CO₃²⁹⁺ as a butterfly: a lower bound from the local energy of a combination of Slater functions

An electron moves around these fixed nuclei, with positions (x, y, z) in bohr:
  1: charge 6 at (0, 0.292, −0.132)
  2: charge 8 at (0, −0.208, −0.132)
  3: charge 8 at (0.375, 0.042, 0.093)
  4: charge 8 at (−0.375, 0.042, 0.093)
E is the ground-state energy. In atomic units, without the constant repulsion between the nuclei, H = −∇²/2 + V, where V is the sum over the nuclei of −(charge)/(distance from the nucleus). Write Δ for ∇².
A variational calculation with many Gaussians gives E ≈ −79.89 (computed). The task is to prove a lower bound without a basis set.

Terms that are alike share a coefficient, and are written as sums:
  Σ is over all the nuclei
  Σ_A is over nucleus 1
  Σ_C is over nuclei 3 and 4
  Σ_K is over the pair (1, 2), 0.50 apart
  Σ_L is over the pairs (1, 3) and (1, 4), 0.50 apart
  Σ_M is over the pairs (2, 3) and (2, 4), 0.50 apart
  Σ_T is over the triples (1, 2, 3) and (1, 2, 4)
Inside a sum, a, b and d are the electron's distances from the first, second and third nucleus. So |∇a| = 1 and Δa = 2/a, and c = ∇a·∇b is the cosine of the angle between the directions to the two nuclei. Also r² = x² + y² + z².

For a positive function P, which may have cusps but no kink across a surface, the local energy of φ = P is
  W = Hφ/φ = V − ΔP/(2P).
For any state ψ, integration by parts gives ⟨ψ|H − W|ψ⟩ = ∫|∇ψ − ψ∇φ/φ|²/2 ≥ 0, so E ≥ inf W (Barta's inequality). If P is a linear combination of fixed functions, W ≥ a given bound is one linear constraint on the coefficients for each point, so the best bound comes from linear programs, and needs no integrals. Only a few constraints are active. Adding a multiple of f to P changes W at the rate ((V − W)f − Δf/2)/P. The sum of these rates, weighted by the active constraints' Lagrange multipliers, is the rate at which the best bound starts to change, so it gives the coefficient's sign. The exception is an f that outgrows P far away, as a negative coefficient would then make P negative. Limits are for ε → 0⁺. Where W diverges, the constraint is that its leading coefficient is not negative, and the rates are those of that coefficient. The rates use the printed coefficients. Multipliers and optimized values are only computed. The multipliers add up to 1, apart from those where W diverges, and negligible ones are left out. “Proved” means that P > 0 and W ≥ the bound were verified for all configurations by interval arithmetic on boxes, with 1/r as a coordinate far away, and with each pole bounded through its coefficient. Proved bounds are rounded down, and the gaps and their percentages come from the bounds and E as printed.

Far away, W tends to −k²/2 if P falls off as exp(−kr), so the bound can only approach E if k ≤ √(−2E) ≈ 12.6. Start with equal orbitals on all the nuclei, P = Σ(exp(−11a)). At a nucleus, W has a pole with coefficient 11/P minus the charge. For one nucleus of each kind:
  nucleus 1: P ≈ 1.012, coefficient 4.870
  nucleus 2: P ≈ 1.012, coefficient 2.870
  nucleus 3: P ≈ 1.008, coefficient 2.913
No pole is negative, and E ≥ −116 is proved, which leaves a gap of 36 to the computed E. W is lowest at (0.06, 0.03, 0), 0.28 from nucleus 2, which is constraint (1).

Each new term comes from a scan of simple ones, with exponents and constants sized from the variational calculation. Every candidate in turn is added, with all the coefficients roughly optimized, and is set aside if that fails or makes them very large. One of the rest is picked by how close its bound comes to the computed E, with a penalty for a long formula. The other candidates shown are sampled afterwards, favouring those that gain, but leaving out any that beat it or nearly tie. Pairs of the candidates shown are tried too, though some may be skipped. A pair is kept only if it looks clearly better than those tried that include the term picked and have no tiny coefficient. The search also tries dropping a term that it added earlier. These tries are reported only when they are adopted.

Round 1. About 120 candidates are tried for a term βf, including these:
  f = Σ_T(exp(−3.7a − 3.7b − 3.7d)).
  f = Σ_K(b² exp(−11a)), Δf = Σ_K((6 − 22b²/a + 121b² − 44bc) exp(−11a)). It outgrows P far away, so β ≥ 0.
  f = exp(−11√(0.1 + r²)), Δf = (121r²/(0.1 + r²) + 11r²/((0.1 + r²)√(0.1 + r²)) − 33/√(0.1 + r²)) exp(−11√(0.1 + r²)).
  f = Σ_C(exp(−11a)/(0.5 + a)), Δf = Σ_C((−22/(a(0.5 + a)) + 121/(0.5 + a) − 2/(a(0.5 + a)²) + 22/(0.5 + a)² + 2/(0.5 + a)³) exp(−11a)).
With all the coefficients optimized again:
  f | rate at (1) | best β | bound
  Σ_T(exp(−3.7a − 3.7b − 3.7d)) | 25 | 6.9 | −90
  Σ_K(b² exp(−11a)) | −1.9 | no gain (meaning under about 1% of what is left to gain)
  exp(−11√(0.1 + r²)) | 17 | 14 | −95
  Σ_C(exp(−11a)/(0.5 + a)) | −5.3 | −0.29 | −114
Keep Σ_T(exp(−3.7a − 3.7b − 3.7d)), so that P = Σ(exp(−11a)) + β Σ_T(exp(−3.7a − 3.7b − 3.7d)).
With β = 7, E ≥ −90.3 is proved, which leaves a gap of 10.
At the optimum, the active constraint is:
  (1) (0, −0.25, 0.04), 0.18 from nucleus 2: multiplier 1

Round 2. About 120 candidates are tried for a term γf, including these:
  f = Σ_A(a exp(−20a)), Δf = Σ_A((2/a − 80 + 400a) exp(−20a)).
  f = Σ_L((a + b)² exp(−5.5a − 5.5b)), Δf = Σ_L((4(a + b)/a − 11(a + b)²/a + 4(a + b)/b − 11(a + b)²/b + 4(1 + c) − 44(1 + c)(a + b) + 60.5(1 + c)(a + b)²) exp(−5.5a − 5.5b)). It outgrows P far away, so γ ≥ 0.
  f = Σ_K(exp(−11a)/(0.2 + b)), Δf = Σ_K((−22/(a(0.2 + b)) + 121/(0.2 + b) − 2/(b(0.2 + b)²) + 22c/(0.2 + b)² + 2/(0.2 + b)³) exp(−11a)).
  f = Σ_M(exp(−11a)/(0.5 + b)), Δf = Σ_M((−22/(a(0.5 + b)) + 121/(0.5 + b) − 2/(b(0.5 + b)²) + 22c/(0.5 + b)² + 2/(0.5 + b)³) exp(−11a)).
  f = Σ_K(b exp(−11a)), Δf = Σ_K((2/b − 22b/a + 121b − 22c) exp(−11a)). It outgrows P far away, so γ ≥ 0.
  f = Σ_M(exp(−8.8a − 2.2b)), Δf = Σ_M((−17.6/a − 4.4/b + 4.84(17 + 8c)) exp(−8.8a − 2.2b)).
  f = Σ_T(abd exp(−3.7a − 3.7b − 3.7d)).
With all the coefficients optimized again:
  f | rate at (1) | best γ | bound
  Σ_A(a exp(−20a)) | −0.0028 | no gain
  Σ_L((a + b)² exp(−5.5a − 5.5b)) | −0.051 | no gain
  Σ_K(exp(−11a)/(0.2 + b)) | −0.79 | −0.51 | −89.8
  Σ_M(exp(−11a)/(0.5 + b)) | 3.2 | 1.3 | −89.6
  Σ_K(b exp(−11a)) | −0.044 | no gain
  Σ_M(exp(−8.8a − 2.2b)) | 6.5 | 0.83 | −87.0
  Σ_T(abd exp(−3.7a − 3.7b − 3.7d)) | 0.040 | 11 | −90.1
Keep Σ_M(exp(−8.8a − 2.2b)), so that P = Σ(exp(−11a)) + β Σ_T(exp(−3.7a − 3.7b − 3.7d)) + γ Σ_M(exp(−8.8a − 2.2b)).
With γ = 0.8 and β = 10, E ≥ −87.2 is proved, which leaves a gap of 7.3.
At the optimum, the active constraints are:
  (1) (0.25, −0.05, 0.22), 0.20 from nucleus 3: multiplier 0.78
  (2) (0, −0.22, −0.26), 0.13 from nucleus 2: multiplier 0.13
  (3) (0, −0.3, 0.02), 0.18 from nucleus 2: multiplier 0.09

Round 3. About 110 candidates are tried for a term δf, including these:
  f = Σ_K(exp(−8.8a − 2.2b)), Δf = Σ_K((−17.6/a − 4.4/b + 4.84(17 + 8c)) exp(−8.8a − 2.2b)).
  f = Σ_M((a + b) exp(−5.5a − 5.5b)), Δf = Σ_M((2/a − 11(a + b)/a + 2/b − 11(a + b)/b − 22(1 + c) + 60.5(1 + c)(a + b)) exp(−5.5a − 5.5b)). It outgrows P far away, so δ ≥ 0.
  f = Σ_K(b² exp(−11a)). It outgrows P far away, so δ ≥ 0.
  f = Σ_K(ab exp(−5.5a − 5.5b)), Δf = Σ_K((2a/b + 2b/a − 11a(2 + c) − 11b(2 + c) + 2c + 60.5ab(1 + c)) exp(−5.5a − 5.5b)). It outgrows P far away, so δ ≥ 0.
  f = Σ_A(a³ exp(−11a)), Δf = Σ_A((12a − 88a² + 121a³) exp(−11a)). It outgrows P far away, so δ ≥ 0.
  f = Σ_K(exp(−11a)/(0.2 + b)).
  f = Σ_C(a³ exp(−11a)), Δf = Σ_C((12a − 88a² + 121a³) exp(−11a)). It outgrows P far away, so δ ≥ 0.
With all the coefficients optimized again:
  f | rates at (1), (2), (3) | weighted sum | best δ | bound
  Σ_K(exp(−8.8a − 2.2b)) | −0.26, −0.34, −0.20 | −0.27 | −1.6 | −86.7
  Σ_M((a + b) exp(−5.5a − 5.5b)) | 1.3, 0.021, 1.1 | 1.1 | 3.4 | −85.4
  Σ_K(b² exp(−11a)) | −0.043, −0.015, −0.0043 | −0.036 | no gain
  Σ_K(ab exp(−5.5a − 5.5b)) | 0.021, 0.0018, 0.056 | 0.022 | 9.2 | −86.9
  Σ_A(a³ exp(−11a)) | 0.0088, −0.0094, −0.0023 | 0.0054 | no gain
  Σ_K(exp(−11a)/(0.2 + b)) | −0.55, −0.77, −0.41 | −0.57 | −0.47 | −86.8
  Σ_C(a³ exp(−11a)) | 0.053, −0.018, 0.0082 | 0.040 | no gain
Keep Σ_M((a + b) exp(−5.5a − 5.5b)), so that P = Σ(exp(−11a)) + β Σ_T(exp(−3.7a − 3.7b − 3.7d)) + γ Σ_M(exp(−8.8a − 2.2b)) + δ Σ_M((a + b) exp(−5.5a − 5.5b)).
With δ = 4, γ = 1 and β = 6.4, E ≥ −85.6 is proved, which leaves a gap of 5.7.
At the optimum, the active constraints are:
  (1) (0, 0.33, 0.13), 0.26 from nucleus 1: multiplier 0.43
  (2) (0, −0.21, −0.24), 0.11 from nucleus 2: multiplier 0.33
  (3) (0.25, 0.12, 0.17), 0.17 from nucleus 3: multiplier 0.24

Round 4. So far k = 11. Try other values in P = Σ(exp(−ka)) + β Σ_T(exp(−ka/3 − kb/3 − kd/3)) + γ Σ_M(exp(−0.8ka − 0.2kb)) + δ Σ_M((a + b) exp(−0.5ka − 0.5kb)), with k/3 rounded up to two digits, optimizing the coefficients for each:
  k = 9.1: −88.1
  k = 10: −85.1
  k = 11: −85.4
  k = 12: −90.7
Keep k = 10, so that P = Σ(exp(−10a)) + β Σ_T(exp(−3.4a − 3.4b − 3.4d)) + γ Σ_M(exp(−8a − 2b)) + δ Σ_M((a + b) exp(−5a − 5b)).
With δ = 0.3, γ = 0.5 and β = 4.8, E ≥ −85.2 is proved, which leaves a gap of 5.3.
At the optimum, the active constraints are:
  (1) (0.24, −0.01, 0.11), 0.15 from nucleus 3: multiplier 0.77
  (2) (0, −0.15, −0.17), 0.069 from nucleus 2: multiplier 0.2
  (3) (0, −0.18, −0.04), 0.096 from nucleus 2: multiplier 0.03

Round 5. About 110 candidates are tried for a term ηf, including these:
  f = Σ_K(exp(−8a − 2b)), Δf = Σ_K((−16/a − 4/b + 68 + 32c) exp(−8a − 2b)).
  f = Σ_M((b − a) exp(−10b)), Δf = Σ_M((−2/a + 2/b − 40 + 20a/b − 100a + 100b + 20c) exp(−10b)).
  f = Σ_M((b² − a²) exp(−20b)), Δf = Σ_M((40a²/b − 120b − 400a² + 80ac + 400b²) exp(−20b)).
  f = Σ_M((b² − a²) exp(−30b)), Δf = Σ_M((60a²/b − 180b − 900a² + 120ac + 900b²) exp(−30b)).
With all the coefficients optimized again:
  f | rates at (1), (2), (3) | weighted sum | best η | bound
  Σ_K(exp(−8a − 2b)) | −0.78, −1.2, −0.79 | −0.86 | −1.1 | −84.2
  Σ_M((b − a) exp(−10b)) | 5.5, −0.29, −0.096 | 4.2 | 0.51 | −83.6
  Σ_M((b² − a²) exp(−20b)) | 3.0, −0.0034, −0.0049 | 2.3 | 0.31 | −84.5
  Σ_M((b² − a²) exp(−30b)) | 1.5, −0.000052, −0.00014 | 1.2 | 0.17 | −84.9
Keep Σ_M((b − a) exp(−10b)), so that P = Σ(exp(−10a)) + β Σ_T(exp(−3.4a − 3.4b − 3.4d)) + γ Σ_M(exp(−8a − 2b)) + δ Σ_M((a + b) exp(−5a − 5b)) + η Σ_M((b − a) exp(−10b)).
With η = 0.5, δ = 0.2, γ = 0.8 and β = 4, E ≥ −83.8 is proved, which leaves a gap of 3.9.

Round 6. The term Σ_M((a + b) exp(−5a − 5b)) now adds little, as the others alone can reach −83.7.
Drop it, so that P = Σ(exp(−10a)) + β Σ_T(exp(−3.4a − 3.4b − 3.4d)) + γ Σ_M(exp(−8a − 2b)) + η Σ_M((b − a) exp(−10b)).
With η = 0.5, γ = 0.8 and β = 4.5, E ≥ −83.8 is proved, which leaves a gap of 3.9.
At the optimum, the active constraints are:
  (1) (0.285, 0.114, 0.115), 0.12 from nucleus 3: multiplier 0.58
  (2) (0, −0.15, 0.08), 0.22 from nucleus 2: multiplier 0.42

Round 7. About 110 candidates are tried for a term δf, including these:
  f = Σ_K(exp(−8a − 2b)).
  f = Σ_K(exp(−10a − 5b)), Δf = Σ_K((−20/a − 10/b + 125 + 100c) exp(−10a − 5b)).
  f = Σ_L(exp(−10a − 5b)), Δf = Σ_L((−20/a − 10/b + 125 + 100c) exp(−10a − 5b)).
  f = y exp(−20√(0.03 + r²)), Δf = (400r²y/(0.03 + r²) + 20r²y/((0.03 + r²)√(0.03 + r²)) − 100y/√(0.03 + r²)) exp(−20√(0.03 + r²)).
  f = Σ_M((a − b) exp(−10a)), Δf = Σ_M((2/a − 2/b − 40 + 20b/a + 100a − 100b + 20c) exp(−10a)).
  f = exp(−20√(0.1 + r²)), Δf = (400r²/(0.1 + r²) + 20r²/((0.1 + r²)√(0.1 + r²)) − 60/√(0.1 + r²)) exp(−20√(0.1 + r²)).
With all the coefficients optimized again:
  f | rates at (1), (2) | weighted sum | best δ | bound
  Σ_K(exp(−8a − 2b)) | −1.3, −0.40 | −0.92 | −0.93 | −82.9
  Σ_K(exp(−10a − 5b)) | −0.22, −0.17 | −0.20 | −1.8 | −83.4
  Σ_L(exp(−10a − 5b)) | 0.094, −0.21 | −0.034 | no gain
  y exp(−20√(0.03 + r²)) | −0.011, −0.21 | −0.095 | −1.6 | −83.6
  Σ_M((a − b) exp(−10a)) | 0.11, 5.2 | 2.2 | 0.041 | −83.6
  exp(−20√(0.1 + r²)) | −0.019, 0.049 | 0.0096 | no gain
Keep Σ_K(exp(−8a − 2b)), so that P = Σ(exp(−10a)) + β Σ_T(exp(−3.4a − 3.4b − 3.4d)) + γ Σ_M(exp(−8a − 2b)) + η Σ_M((b − a) exp(−10b)) + δ Σ_K(exp(−8a − 2b)).
With δ = −0.9, η = 0.46, γ = 0.9 and β = 4.9, E ≥ −83.1 is proved, which leaves a gap of 3.2.

So far, P = Σ(exp(−10a)) + 4.9 Σ_T(exp(−3.4a − 3.4b − 3.4d)) + 0.9 Σ_M(exp(−8a − 2b)) + 0.46 Σ_M((b − a) exp(−10b)) − 0.9 Σ_K(exp(−8a − 2b))
gives E ≥ −83.1. The gap is 4.0% of the binding energy, −E.

The search went further. Those steps are left out, as each gained little or was not proved, but they did lead to a better bound. The best one proved is E ≥ −82.9, which leaves a gap of 3.0, and comes from
  P = Σ(exp(−10a)) + 5 Σ_T(exp(−3.4a − 3.4b − 3.4d)) + Σ_M(exp(−8a − 2b)) + 0.46 Σ_M((b − a) exp(−10b)) − 1.16 Σ_K(exp(−8a − 2b)) + 0.6 Σ_K((a − b) exp(−10a)).